Eight spin-polarized electrons in a two-dimensional parabolic dot

N = 8 spin-polarized electrons have H = Σ½(pᵢ² + rᵢ²) + ΣV(rᵢⱼ) on ℝ², in oscillator units, with V = 0.5/r for each of 28 pair distances r. The ratio of the oscillator length to the effective Bohr radius is thus 0.5. E is the ground-state energy.

Bounds are rounded outwards (lower ones down, upper ones up), and the constants in the tangent bound in the safe direction. Gaps come from the printed numbers.

Filling shells gives 1 × 1 + 2 × 2 + 3 × 3 + 2 × 4 = 22 for V = 0, of which 21 is internal. Keeping fractions x of the internal kinetic energy and y of the trap leaves 21√(xy).

Tangent: convexity in r² gives 1/r ≥ 3/(2 × 2.6) − r²/(2 × 2.6³). Over 28 pairs that uses 8 × 0.5/2.6³ ≤ 0.22759 of the trap, so E ≥ 1 + 21√0.77241 + 21/2.6, at least 27.53.

Pairs: give them 0.05 of the kinetic energy and 0.27 of the trap, as 0.1p²/8 + 0.27r²/16 + 0.5/r each. Its levels are certified to be at least 0.3325 in odd states. So E ≥ 1 + 21√(0.95 × 0.73) + 28 × 0.3325 ≥ 27.79. Giving them everything, as Hall and Post do, yields 22.99.

Onsager: centre a countercharge 8 on the centre of mass, ρ = 0, with surface density ∝ √(3.6² − ρ²). In the plane its potential is at least 6π(1 − ρ²/25.92)/3.6, and its self-energy is 19.2π/3.6. Spreading each electron on a sphere of radius 3.6/√24 costs at most √24/3.6. As field energy is positive, ΣV + 0.20201 × ½Σρᵢ² ≥ 0.5 × (25.133 − 10.887) up to rounding, so E ≥ 1 + 21√0.79799 + 7.123, at least 26.88.

From above, average the C(4, 2) determinants of least quanta at internal frequency Ω. By relative quanta q, with 1/r in units of √(πΩ/2):
q | pairs | ⟨1/r⟩ | product
1 | 259/16 | 1/2 | 8.094
3 | 77/8 | 3/8 | 3.609
5 | 35/16 | 5/16 | 0.684
The sum is 12.387, so the energy is 1 + 10.5(Ω + 1/Ω) + 7.762√Ω, and Ω = 0.84 gives E ≤ 29.44.

Relative to the shift 29.44 − 22, the gaps are 26% for the tangent, 22% for pairs and 34% for Onsager, so 27.79 ≤ E ≤ 29.44.

For other N:
N | free | tangent point | tangent bound | radius | Onsager | Ω | upper
4 | 8 | 2.25 | 9.35 | 3.45 | 8.85 | 0.89 | 9.75
7 | 18 | 2.55 | 22.27 | 3.55 | 21.59 | 0.85 | 23.70
9 | 26 | 2.65 | 32.95 | 3.65 | 32.38 | 0.84 | 35.40
16 | 61 | 3.05 | 81.35 | 4 | 82.77 | 0.8 | 89.44